Torsional levels of 4-nitropyridine

Let φ be the O–N–C–C dihedral angle of 4-nitropyridine (SMILES O=[N+]([O-])c1ccncc1). In cm⁻¹, on 2π-periodic functions,

H = −F d²/dφ² + V, F = 0.646, V = 668 − 774 cos 2φ + 96 cos 4φ + 10 cos 6φ.

V was fitted to MP2/def2-TZVP energies along a relaxed scan (rms error 2 cm⁻¹), and F to the inverse reduced moment of inertia; the rounded numbers define H. Let E₀ < E₁ < … be the levels whose states are even in φ and have period π. Bound the ground level E₀ and the spacings above it, and find what they prove about the shape of 4-nitropyridine. All claims are about this model, not about experiment.

Bounds, including derived ones, the tabulated min U and any figure marked "at least" or "at most", are rounded outwards (lower ones down, upper ones up). Percentages come from the printed numbers.

Between 0° and 90°, V peaks at 90° (1528.0). The well at 0° has V = 0.000 and V″ = 1200.00, so its harmonic quantum is √(2·0.646·1200.00) = 39.375 and its harmonic ground level 19.688.

For any S(φ), Barta's inequality with exp S gives E₀ ≥ min U, where U = V − 0.646(S″ + S′²). A cosine series S makes U a polynomial in cos 2φ, whose minimum is checked by Sturm's theorem.

S = 7.7 cos 2φ gives U ≈ 591.397 − 754.103 cos 2φ + 172.603 cos 4φ + 10.000 cos 6φ, with the minimum 19.524 at 7°.

S = 13.4239 cos 2φ − 1.38219 cos 4φ gives a U with the minima 20.40104 at 0° and 20.40105 at 12°.

S = 14.145468 cos 2φ − 1.67246 cos 4φ + 0.04915 cos 6φ gives a U with the minima 20.40792 at 5° and 20.40797 at 16°.

cosines in S | best min U found | distance to the upper bound 20.409080, relative to the zero-point energy 20.4 | time
1 | 19.52 | 4.4% | 80 ms
2 | 20.4010 | 0.040% | 100 ms
3 | 20.4079 | 0.0058% | 200 ms
4 | 20.409051 | 0.00014% | 300 ms

Excited levels need another argument. Keep cos mφ for even m ≤ M. Within the omitted waves H ≥ 0.646m², and only the first 3 of them couple back, so a finite matrix bounds every level from below. That floor passes E₁ only from m ≈ √(106.6/0.646) = 12.8. The upper ends are Ritz values, and the results after this table use M = 40. Rows that would repeat the one above are left out.

M | E₀ | E₁ | time
8 | [−143, 25] | [30, 209] | 6 ms
16 | [−6, 21] | [20, 109] | 6 ms
24 | [20.409079, 20.409081] | [106.595861, 106.595884] | 10 ms
32 | [20.409079, 20.409080] | [106.595874, 106.595875] | 10 ms

In this table Barta's bound with 4 cosines is passed at M = 24. The lowest harmonic level, 19.688, is too low by at least 0.72.

With E₁ in [106.595874, 106.595875], the spacing E₁ − E₀ is 86.186 to 86.187. The same truncation works in the other sectors, where the bounds are subtracted before rounding. Among sin mφ with even m, the lowest level is 42.033 to 42.034 above E₀. Among cos mφ with odd m, the lowest level is at most 7×10⁻¹⁰ above E₀. Among sin mφ with odd m, the lowest level is 42.033 to 42.034 above E₀. E₀ is about 1507.6 below the lowest peak, at 90°.

Gaps and ratios use the printed bounds unless stated. Intermediate decimals and uncertified values are each rounded from full precision.